The magnetization curve of the spin-½ Heisenberg J₂–J₃ chain

Each site n ∈ ℤ has a spin Sₙ of length ½ (ħ = 1), and

H = H₀ − h Sᶻ_total, with H₀ = Σₙ [Sₙ·Sₙ₊₂ + Sₙ·Sₙ₊₃].

Bound M, the ground state's Sᶻ per site, for h ≥ 0.

Bounds on energies, M and h are rounded outwards (lower ones down, upper ones up). Widths come from the printed bounds.

Let e(h) be the ground-state energy per site. At h = 2.7, the translates of

K = 0.32 S₁·S₃ + 0.36 S₂·S₄ + 0.32 S₃·S₅ + 0.5 S₁·S₄ + 0.5 S₂·S₅ − 0.58 Sᶻ₁ − 0.6 Sᶻ₂ − 0.34 Sᶻ₃ − 0.6 Sᶻ₄ − 0.58 Sᶻ₅

add up to H. The lowest sectors of K begin at −0.651 for total Sᶻ = −½ (10 states), −1.0414 for ½ (10), −1.040 for 3/2 (5) and −0.85 for 5/2 (1). So e(2.7) ≥ −1.042.

Below, L ≤ e comes in the same way from clusters of up to eleven spins, with optimized weights. These are separate certificates, which are not printed, and L(2.7) = −0.975 improves on the bound from K. A matrix-product state with ⟨H₀⟩ ≤ ε and magnetization m (both rounded safely) gives e ≤ U = ε − hm, rounded up. Reversing all spins shows that M ≥ 0 for h > 0. A ground state at h is a trial state at h′, so (h′ − h)M ≤ U(h) − L(h′), and the best h′ on each side gives the last column. A cluster certificate proves M = 0.5 for h > 3.635.

h | ε | m | U | L | proved M
0 | −0.5991 | 0 | −0.5991 | −0.643 | within ±0.080
0.3 | −0.5986 | 0.0019 | −0.5991 | −0.647 | 0 to 0.11
0.6 | −0.5874 | 0.0274 | −0.6038 | −0.659 | 0 to 0.15
0.9 | −0.5692 | 0.0514 | −0.6154 | −0.672 | 0 to 0.18
1.2 | −0.5128 | 0.1077 | −0.642 | −0.694 | 0 to 0.21
1.5 | −0.434 | 0.1666 | −0.6839 | −0.73 | 0.03 to 0.24
1.8 | −0.434 | 0.1666 | −0.7338 | −0.774 | 0.06 to 0.27
2.1 | −0.268 | 0.25 | −0.793 | −0.83 | 0.11 to 0.31
2.4 | −0.268 | 0.25 | −0.868 | −0.897 | 0.15 to 0.34
2.7 | −0.0529 | 0.3333 | −0.9528 | −0.975 | 0.20 to 0.39
3 | −0.0529 | 0.3333 | −1.0528 | −1.07 | 0.25 to 0.42
3.3 | 0.2066 | 0.4166 | −1.1681 | −1.181 | 0.32 to 0.46
3.6 | 0.4109 | 0.4754 | −1.3005 | −1.3032 | 0.39 to 0.499
3.9 | 0.5 | 0.5 | −1.45 | −1.45 | 0.5

The trial states stay at m ≈ 1/6 (1/3 of saturation) from h = 1.5 to 1.8, but with U − L up to 0.0461 there, M is held only loosely. The trial state at h = 1.5 has, averaged over n, ⟨Sₙ·Sₙ₊₂⟩ = −0.196 and ⟨Sₙ·Sₙ₊₃⟩ = −0.238.

The trial states stay at m ≈ 1/4 (1/2 of saturation) from h = 2.1 to 2.4, but with U − L up to 0.037 there, M is held only loosely. The trial state at h = 2.1 has, averaged over n, ⟨Sₙ·Sₙ₊₂⟩ = −0.118 and ⟨Sₙ·Sₙ₊₃⟩ = −0.150.

The trial states stay at m ≈ 1/3 (2/3 of saturation) from h = 2.7 to 3, but with U − L up to 0.0222 there, M is held only loosely. The trial state at h = 2.7 has, averaged over n, ⟨Sₙ·Sₙ₊₂⟩ = −0.015 and ⟨Sₙ·Sₙ₊₃⟩ = −0.038.

At h = 1.8, the rows 0.9 and 2.7 give (−0.672 + 0.7338)/0.9 ≤ M ≤ (−0.7338 + 0.975)/0.9. That interval depends on the cluster as follows. The row S₁…S₅ beats the −1.042 of K on the same cluster, because K has simple weights in place of the optimal ones.

cluster | L(0.9) | L(2.7) | M(1.8) | width, as a part of saturation | time
S₁…S₄ | −1.001 | −1.183 | 0 to 0.4992 | 99.8% | 0.05 s
S₁…S₅ | −0.854 | −1.038 | 0 to 0.34 | 68% | 0.05 s
S₁…S₆ | −0.834 | −1.021 | 0 to 0.32 | 64% | 0.09 s
S₁…S₇ | −0.73 | −1.005 | 0.004 to 0.31 | 61% | 0.2 s
S₁…S₈ | −0.701 | −0.998 | 0.03 to 0.30 | 54% | 0.4 s
S₁…S₉ | −0.691 | −0.99 | 0.04 to 0.29 | 50% | 0.8 s
S₁…S₁₀ | −0.682 | −0.982 | 0.05 to 0.28 | 46% | 1 s
up to 11 spins | −0.672 | −0.975 | 0.06 to 0.27 | 42% | 3 s

The rounded table can't prove an exactly flat plateau, but it limits how wide one can be. A state of magnetization M has ⟨H₀⟩ ≥ L + hM for every row of the first table. To be a ground state it must lie at or below every trial energy, which is possible only between the fields listed here for chosen values of M.

M | ⟨H₀⟩ ≥ | lowest h | highest h
0 | −0.643 | 0 | (−0.5128 + 0.643)/0.1077 ≤ 1.21
1/6 | −0.474 | (−0.474 + 0.5692)/(1/6 − 0.0514) ≥ 0.82 | (−0.268 + 0.474)/(0.25 − 1/6) ≤ 2.48
1/4 | −0.297 | (−0.297 + 0.434)/(0.25 − 0.1666) ≥ 1.64 | (−0.0529 + 0.297)/(0.3333 − 0.25) ≤ 2.94
1/3 | −0.07 | (−0.07 + 0.268)/(1/3 − 0.25) ≥ 2.37 | (0.2066 + 0.07)/(0.4166 − 1/3) ≤ 3.33